The ground-state spin of Mn₇ as a pair of butterflies sharing a body site

All 7 sites are Mn²⁺ (s = 5/2). H = Σ J Sᵢ·Sⱼ over 10 bonds (model values, cm⁻¹):
J = 6 on 1–4, 2–4, 2–6, 2–7
J = 3 on 1–5, 2–5, 3–6, 3–7
J = 1 on 1–2, 2–3
Without diagonalizing, which total spin from 1/2 to 35/2 has the least energy E(S)? M is the total Sᶻ.

Bounds are rounded outwards (lower ones down, upper ones up). Differences and the percentage come from the printed bounds.

Lieb–Mattis fails on the loop 1–2–4–1, with its 3 antiferromagnetic bonds. A best collinear state turns 4, 5, 6, 7 down and frustrates 1–2, 2–3, for an energy −237.5 + 2×12.5 = −212.5 and |M| = 5/2.

S(A) sums the spins on the sites A, and a ⊗ b → c gives the sizes of two spins and of their sum. In a coupled state Sᵢ acts as gᵢS(A) (projection theorem), with g = 1 at first. Joining A to B adds the energy K times the product S(A)·S(B), where K = Σ J gᵢgⱼ over the bonds between them:
  Align S(2,3) to 5: g = 1/2, inner bonds 1×6.25 = 6.25.
  Align S(4,5) to 5: g = 1/2.
  Align S(6,7) to 5: g = 1/2.
  S₁ with S(4,5), 5/2 ⊗ 5 → 5/2: product (8.75 − 8.75 − 30)/2 = −15, K = 6×(1/2) + 3×(1/2) = 4.5, energy −67.5; g scales by (8.75 − 15)/8.75 = −5/7 and 12/7.
  S(1,4,5) with S(6,7), 5/2 ⊗ 5 → 15/2: product (63.75 − 8.75 − 30)/2 = 12.5, K = 0, energy 0; g scales by (8.75 + 12.5)/63.75 = 1/3 and 2/3.
  S(1,4,5,6,7) with S(2,3), 15/2 ⊗ 5 → 5/2: product (8.75 − 63.75 − 30)/2 = −42.5, K = 1×(−5/21)×(1/2) + 6×(2/7)×(1/2) + 3×(2/7)×(1/2) + 2×6×(1/3)×(1/2) + 2×3×(1/3)×(1/2) = 25/6, energy −2125/12.
So min E ≤ 6.25 − 67.5 − 2125/12 = −715/3, with S = 5/2. A matrix-product state certifies E(5/2) ≤ −241.51. Any sector with a lower bound above that is out.

Split H − 12.5M into solvable pieces, whose minima add up to a lower bound. M′ is a piece's own M:
  2 S₁·S₄ − 2.5M′ is least at 5/2 ⊗ 5/2 → 1: 2×(−7.75) − 2.5×1 = −18
  0.25 S₂·S₅ − 0.5M′ is least at 5/2 ⊗ 5/2 → 1: 0.25×(−7.75) − 0.5×1 = −2.4375
  2 S₁·S(4,5) − 7M′ is least at 5/2 ⊗ 5 → 5/2: 2×(−15) − 7×(5/2) = −47.5
  0.25 S₂·S(5,6) − M′ is least at 5/2 ⊗ 5 → 7/2: 0.25×(−11.5) − 1×(7/2) = −6.375; likewise S₂·S(5,7)
  2.75 S₂·S(4,6,7) is least at 5/2 ⊗ 15/2 → 5: 2.75×(−21.25) = −58.4375
  1.25 S₂·S(4,5,6,7) is least at 5/2 ⊗ 10 → 15/2: 1.25×(−27.5) = −34.375
  1.25 S₃·S(6,7) − 5.5M′ is least at 5/2 ⊗ 5 → 7/2: 1.25×(−11.5) − 5.5×(7/2) = −33.625
  0.5 S(1,2,4)² is least at spin 1/2: 0.5×0.75 = 0.375
  0.25 S(2,3,6)² − M′ is least at spin 3/2: 0.25×3.75 − 1×(3/2) = −0.5625; likewise S(2,3,7)²
  S(1,2)·S(4,5) − 3M′ is least at 5 ⊗ 5 → 2: −27 − 3×2 = −33
  1.25 S(2,3)·S(6,7) − 5M′ is least at 5 ⊗ 5 → 3: 1.25×(−24) − 5×3 = −45
Bonds in several pieces get their full J: 2×2 + 2×1 = 6 on 1–4; 2 + 1 = 3 on 1–5; 2×0.5 = 1 on 2–3; 2.75 + 1.25 + 2×1 = 6 on 2–4; 1.25 + 1 + 3×0.25 = 3 on 2–5; 2.75 + 2×1.25 + 0.5 + 0.25 = 6 on 2–6; 2×1.25 + 0.5 = 3 on 3–6 (and bonds equivalent by symmetry). The pieces' fields total 7 + 3 + 2.5 = 12.5 on 1, 4; 5 + 3 + 4×1 + 0.5 = 12.5 on 2; 5.5 + 5 + 2×1 = 12.5 on 3, 6, 7; 7 + 3 + 2×1 + 0.5 = 12.5 on 5. Subtract the squares' s(s+1) terms, 26.25. The sum is −18 − 2.4375 − 47.5 − 2×6.375 − 58.4375 − 34.375 − 33.625 + 0.375 − 2×0.5625 − 33 − 45 − 26.25 = −312.125, so at M = S, E(S) ≥ −312.125 + 12.5S. That reaches −241.51 at S ≈ 5.65, and excludes S ≥ 13/2.

A moment bound minimizes ⟨H⟩ requiring only ⟨O†O⟩ ≥ 0 for spin polynomials O of a given degree (at degree 3, scalars and vectors on connected sites), and that S² acts as S(S+1) in the moments used. Optimality adds two facts about a sector's lowest state: ⟨[H, Sᵢ·Sⱼ×Sₖ]⟩ = 0, and ⟨[O, [H, O]]⟩ ≥ 0 for O = Σ c Sᵢ·Sⱼ. Certified bounds on E(S) (costs are for S = 5/2), with a dash where one wasn't run:
S | multiplets | degree 1 (16 moments, <0.1 s) ≥ | degree 2 (167, <0.1 s) ≥ | + optimality (167, 0.1 s) ≥ | + degree 3 (671, 1 s) ≥ | trial ≤
1/2 | 1050 | −261.75 | −214.50 | – | – | –
3/2 | 1974 | −280.06 | −228.09 | −227.98 | −227.69 | −227.68
5/2 | 2666 | −297.51 | −241.68 | −241.63 | −241.52 | −241.51
7/2 | 3060 | −290.89 | −235.22 | −235.11 | −234.70 | −234.68
9/2 | 3150 | −282.24 | −226.40 | – | – | –
11/2 | 2975 | −271.50 | −215.34 | – | – | –
The spins not listed are already excluded.

Degree 1 removes none; degree 2 removes S = 1/2, 3/2, 7/2, 9/2 and 11/2. E(5/2) is enclosed to 0.01 cm⁻¹ (0.0041% of 241.51). So the ground state has S = 5/2, as the collinear state suggests. The lowest level of another spin lies between −234.7 + 241.51 = 6.81 and −234.68 + 241.52 = 6.84 cm⁻¹ higher.

Uncertified mean ⟨Sᶻᵢ⟩ at M = S = 5/2 in the last relaxation (trial state in brackets): −1.70 (−1.70) on {1}, −1.76 (−1.76) on {2}, −1.72 (−1.72) on {3}, 1.83 (1.83) on {4}, 2.04 (2.04) on {5}, 1.91 (1.91) on {6,7}. Over all sites they add up to M, apart from rounding.